Zero-point energy of ⁸⁹Y⁷⁹Br from local energies

The ¹Σ⁺ state of ⁸⁹Y⁷⁹Br, not rotating, is modelled in cm⁻¹ on the whole line by

H = −0.6815 d²/dx² + V, V = 25390y² + 700y³ + 1700y⁴, y = 1 − e⁻ˣ < 1.

Here x = 1.3(r − 2.577) for a bond length r in Å, and the reduced mass 41.807 u gives the kinetic coefficient K = 0.6815. V was fitted to CCSD(T)/def2-TZVPP energies from 2.34 to 2.88 Å (rms error 0.9 cm⁻¹ about its unrounded minimum) and made to keep a single well outside that range; the rounded numbers define H.

Enclose the lowest eigenvalue E₀, and test the spectroscopic formulas for ⁸⁹Y⁷⁹Br against it. All claims are about this model, not about experiment.

Bounds, including any figure marked "at least", are rounded outwards (lower ones down, upper ones up). Slacks and percentages come from the printed numbers.

Expanding, V = 25390(x² − 0.9724x³ + 0.6089x⁴ + …). Perturbation theory then gives levels Y₀₀ + ωₑ(v + ½) − ωₑxₑ(v + ½)², with ωₑ = 2√(0.6815·25390) = 263.0839030, ωₑxₑ = 0.5858427 and Dunham's constant Y₀₀ = 0.0146494.

A Morse curve D(y − η)² has levels (2v + 1)√(KD)(1 − η) − K(v + ½)². With D = 25328.5 and η = −4.3×10⁻⁵, V minus that curve is about −4.683×10⁻⁵ − 2.178y + 61.5y² + 700y³ + 1700y⁴, which is at least −0.017 (lowest at y = 0.014). So

E₀ ≥ √(0.6815·25328.5)·1.000043 − 0.6815/4 − 0.017 ≥ 131.20.

For A = d/dx + W(y), H = K A†A + U with U = V − KW² + K(1 − y)dW/dy, so E₀ ≥ min U. A linear W repeats the Morse comparison. A term wy² in W would cancel the 700y³ at w ≈ 2.66, and keeps U bounded below for |w| < √(1700/0.6815) = 49.9. Take

W = −0.48623 + 193.04y + 2.66y²,
U ≈ 131.3956 + 0.002507y − 7.58y² + 0.118y³ + 1695y⁴.

U has minima 131.3870 at y = −0.047 and 131.3873 at y = 0.047, so E₀ ≥ 131.387. That removes 89% of the Morse bound's slack. It is still 0.023 under the best upper bound below, 131.4100707. In an uncertified grid solution the discarded K⟨A†A⟩ accounts for 1.2×10⁻⁵ cm⁻¹, and the rest is the mean of U above the bound.

From above, take φ = exp(−192.52x − 193e⁻ˣ). Integrating by parts, 386⟨yⁿ⁺¹⟩ = (0.96 − n)⟨yⁿ⟩ + n⟨yⁿ⁻¹⟩, so ⟨y⟩ = 0.002487, ⟨y²⟩ = 0.00259041585, ⟨y³⟩ = 5.9069×10⁻⁶ and ⟨y⁴⟩ = 2.01015×10⁻⁵. The kinetic energy is 0.6815·192.52/2, and

E₀ ≤ ⟨H⟩ ≈ 65.6011900 + 65.7706584 + 0.0041348 + 0.0341726, at most 131.410156.

The local energy Hφ/φ ≈ 131.372 − 5.261y + 4.806y² + 700y³ + 1700y⁴ has variance σ² = 0.058036. Also V ≥ 25300y², which puts E₁ above 392.3. Temple's inequality, E₀ ≥ ⟨H⟩ − σ²/(E₁ − ⟨H⟩), then lowers ⟨H⟩ by 0.058036/(392.3 − 131.410156) ≈ 0.0002225, to E₀ ≥ 131.409933.

Now multiply φ by a polynomial F(y). Any positive ψ gives Barta's bound E₀ ≥ min Hψ/ψ, which is the factorization with W = −ψ′/ψ; a linear program chooses F for it. Temple's bound uses the F of lowest energy (Ritz's). Each slack is the distance below 131.4100707, relative to the anharmonic shift |E₀ − ωₑ/2| = 0.132.

degree ≤ | Barta | slack | Temple | slack | Ritz (upper) | time
0 | 128.24 | 2400% | 131.409933 | 0.10% | 131.410156 | 200 ms
2 | 131.22 | 144% | 131.40993 | 0.11% | 131.410139 | 400 ms
4 | 131.377 | 25% | 131.4100704 | 0.00023% | 131.4100708 | 500 ms
6 | 131.40920 | 0.66% | 131.4100706 | 7.6×10⁻⁵% | 131.4100707 | 700 ms
8 | 131.4100613 | 0.0071% | 131.4100706 | 7.6×10⁻⁵% | 131.4100707 | 2.5 s

Barta's certificate for degree ≤ 6 is F = 1 + 0.0064y − 0.02682y² − 0.894y³ − 2.3y⁴ − 1.55y⁵ + 4y⁶. Its local energy dips to 131.409323 at y = −0.099, 131.409208 at y = −0.003 and 131.409208 at y = 0.076, while φ has an rms width of 0.051 in y. Sturm's theorem shows that neither F nor (H − 131.4092)(Fφ)/φ has a root with y ≤ 1.

Barta's bound passes Temple's for φ alone at degree 8. For ⁸⁹Y⁷⁹Br the best enclosure is 131.4100706 ≤ E₀ ≤ 131.4100707 cm⁻¹. Hence ωₑ/2 = 131.542 is too high by at least 0.13, ωₑ/2 − ωₑxₑ/4 = 131.3955 is too low by at least 0.014 and ωₑ/2 − ωₑxₑ/4 + Y₀₀ = 131.4101402 is too high by at least 6.9×10⁻⁵.

Gaps and ratios use the printed bounds unless stated. Intermediate decimals and uncertified values are each rounded from full precision. The final lower bound is the table's at degree 6, and the worked certificates are lower rungs.